The Jordan–Wigner solution of a cluster–Ising model on an open chain of six sites

Each site has a spin ½ with Pauli matrices X, Y, Z, and a string is a product of these. Enclose the lowest eigenvalue E₀ of
  (a) H = −X₁Z₂X₃ − X₂Z₃X₄ − X₃Z₄X₅ − X₄Z₅X₆ − 3Y₁Y₂ − 3Y₂Y₃ − 3Y₃Y₄ − 3Y₄Y₅ − 3Y₅Y₆
  (b) H = −2X₁Z₂X₃ + 2X₂Z₃X₄ − X₃Z₄X₅ − 2X₄Z₅X₆ + Y₁Y₂ − Y₂Y₃ − 3Y₃Y₄ + Y₄Y₅ − 3Y₅Y₆
  (c) H = −2X₁Z₂X₃ − 2X₂Z₃X₄ + X₃Z₄X₅ + X₄Z₅X₆ − 3Y₁Y₂ + 2Y₂Y₃ + 2Y₃Y₄ + 2Y₄Y₅ + 2Y₅Y₆
  (d) H = −X₁Z₂X₃ + 2X₂Z₃X₄ + 2X₃Z₄X₅ − X₄Z₅X₆ − Y₁Y₂ − 2Y₂Y₃ − Y₃Y₄ − 2Y₄Y₅ − Y₅Y₆

Bounds, including intermediate ones, are rounded outwards (lower ones down, upper ones up). Percentages come from the rounded numbers as printed.

(a) Let aⱼ = Z₁⋯Zⱼ₋₁Xⱼ and bⱼ = Z₁⋯Zⱼ₋₁Yⱼ, which all anticommute and square to 1. Then X₁Z₂X₃ = ia₃b₁, X₂Z₃X₄ = ia₄b₂, X₃Z₄X₅ = ia₅b₃, X₄Z₅X₆ = ia₆b₄, Y₁Y₂ = ia₁b₂, Y₂Y₃ = ia₂b₃, Y₃Y₄ = ia₃b₄, Y₄Y₅ = ia₄b₅, Y₅Y₆ = ia₅b₆. So H = Σ Mⱼₖ iaⱼbₖ. Rotating the a's and the b's separately makes M diagonal, so the levels are Σ ±ε over its singular values ε.

Here M = [[0, −3, 0, 0, 0, 0], [0, 0, −3, 0, 0, 0], [−1, 0, 0, −3, 0, 0], [0, −1, 0, 0, −3, 0], [0, 0, −1, 0, 0, −3], [0, 0, 0, −1, 0, 0]] and MMᵀ = [[9, 0, 0, 3, 0, 0], [0, 9, 0, 0, 3, 0], [0, 0, 10, 0, 0, 3], [3, 0, 0, 10, 0, 0], [0, 3, 0, 0, 10, 0], [0, 0, 3, 0, 0, 1]], with characteristic polynomial x⁶ − 49x⁵ + 942x⁴ − 8869x³ + 40942x² − 75249x + 6561 = (x² − 11x + 1)(x² − 19x + 81)². Its roots x = ε² give
  ε² = 11/2 − 3√13/2, so 0.302 < ε < 0.303
  ε² = 11/2 + 3√13/2, so 3.302 < ε < 3.303
  ε² = 19/2 − √37/2, so 2.541 < ε < 2.542, twice
  ε² = 19/2 + √37/2, so 3.541 < ε < 3.542, twice
The lowest level is at least −0.303 − 2.542 − 2.542 − 3.303 − 3.542 − 3.542 = −15.774 and at most −15.768.

So −15.774 ≤ E₀ ≤ −15.768, and the gap 2ε to the next level is at least 0.604. The term-by-term bound, −19, is 20% deeper than this lower bound.

(b) Here M = [[0, 1, 0, 0, 0, 0], [0, 0, −1, 0, 0, 0], [−2, 0, 0, −3, 0, 0], [0, 2, 0, 0, 1, 0], [0, 0, −1, 0, 0, −3], [0, 0, 0, −2, 0, 0]] and MMᵀ = [[1, 0, 0, 2, 0, 0], [0, 1, 0, 0, 1, 0], [0, 0, 13, 0, 0, 6], [2, 0, 0, 5, 0, 0], [0, 1, 0, 0, 10, 0], [0, 0, 6, 0, 0, 4]], with characteristic polynomial x⁶ − 34x⁵ + 381x⁴ − 1629x³ + 2330x² − 1193x + 144 = (x − 16)(x − 1)(x² − 6x + 1)(x² − 11x + 9). Its roots x = ε² give
  ε² = 16, so ε = 4
  ε² = 1, so ε = 1
  ε² = 3 − 2√2, so 0.414 < ε < 0.415
  ε² = 3 + 2√2, so 2.414 < ε < 2.415
  ε² = 11/2 − √85/2, so 0.943 < ε < 0.944
  ε² = 11/2 + √85/2, so 3.179 < ε < 3.18
The lowest level is at least −0.415 − 0.944 − 1 − 2.415 − 3.18 − 4 = −11.954 and at most −11.950.

So −11.954 ≤ E₀ ≤ −11.950, and the gap 2ε to the next level is at least 0.828. The term-by-term bound, −16, is 34% deeper than this lower bound.

(c) Here M = [[0, −3, 0, 0, 0, 0], [0, 0, 2, 0, 0, 0], [−2, 0, 0, 2, 0, 0], [0, −2, 0, 0, 2, 0], [0, 0, 1, 0, 0, 2], [0, 0, 0, 1, 0, 0]] and MMᵀ = [[9, 0, 0, 6, 0, 0], [0, 4, 0, 0, 2, 0], [0, 0, 8, 0, 0, 2], [6, 0, 0, 8, 0, 0], [0, 2, 0, 0, 5, 0], [0, 0, 2, 0, 0, 1]], with characteristic polynomial x⁶ − 35x⁵ + 443x⁴ − 2545x³ + 6760x² − 7568x + 2304 = (x² − 9x + 4)(x² − 9x + 16)(x² − 17x + 36). Its roots x = ε² give
  ε² = 9/2 − √65/2, so 0.684 < ε < 0.685
  ε² = 9/2 + √65/2, so 2.92 < ε < 2.921
  ε² = 9/2 − √17/2, so 1.561 < ε < 1.562
  ε² = 9/2 + √17/2, so 2.561 < ε < 2.562
  ε² = 17/2 − √145/2, so 1.574 < ε < 1.575
  ε² = 17/2 + √145/2, so 3.81 < ε < 3.811
The lowest level is at least −0.685 − 1.562 − 1.575 − 2.562 − 2.921 − 3.811 = −13.116 and at most −13.110.

So −13.116 ≤ E₀ ≤ −13.110, and the gap 2ε to the next level is at least 1.368. The term-by-term bound, −17, is 30% deeper than this lower bound.

(d) Here M = [[0, −1, 0, 0, 0, 0], [0, 0, −2, 0, 0, 0], [−1, 0, 0, −1, 0, 0], [0, 2, 0, 0, −2, 0], [0, 0, 2, 0, 0, −1], [0, 0, 0, −1, 0, 0]] and MMᵀ = [[1, 0, 0, −2, 0, 0], [0, 4, 0, 0, −4, 0], [0, 0, 2, 0, 0, 1], [−2, 0, 0, 8, 0, 0], [0, −4, 0, 0, 5, 0], [0, 0, 1, 0, 0, 1]], with characteristic polynomial x⁶ − 21x⁵ + 144x⁴ − 357x³ + 321x² − 120x + 16 = (x² − 3x + 1)(x² − 9x + 4)². Its roots x = ε² give
  ε² = 3/2 − √5/2, so 0.618 < ε < 0.619
  ε² = 3/2 + √5/2, so 1.618 < ε < 1.619
  ε² = 9/2 − √65/2, so 0.684 < ε < 0.685, twice
  ε² = 9/2 + √65/2, so 2.92 < ε < 2.921, twice
The lowest level is at least −0.619 − 0.685 − 0.685 − 1.619 − 2.921 − 2.921 = −9.45 and at most −9.444.

So −9.450 ≤ E₀ ≤ −9.444, and the gap 2ε to the next level is at least 1.236. The term-by-term bound, −13, is 38% deeper than this lower bound.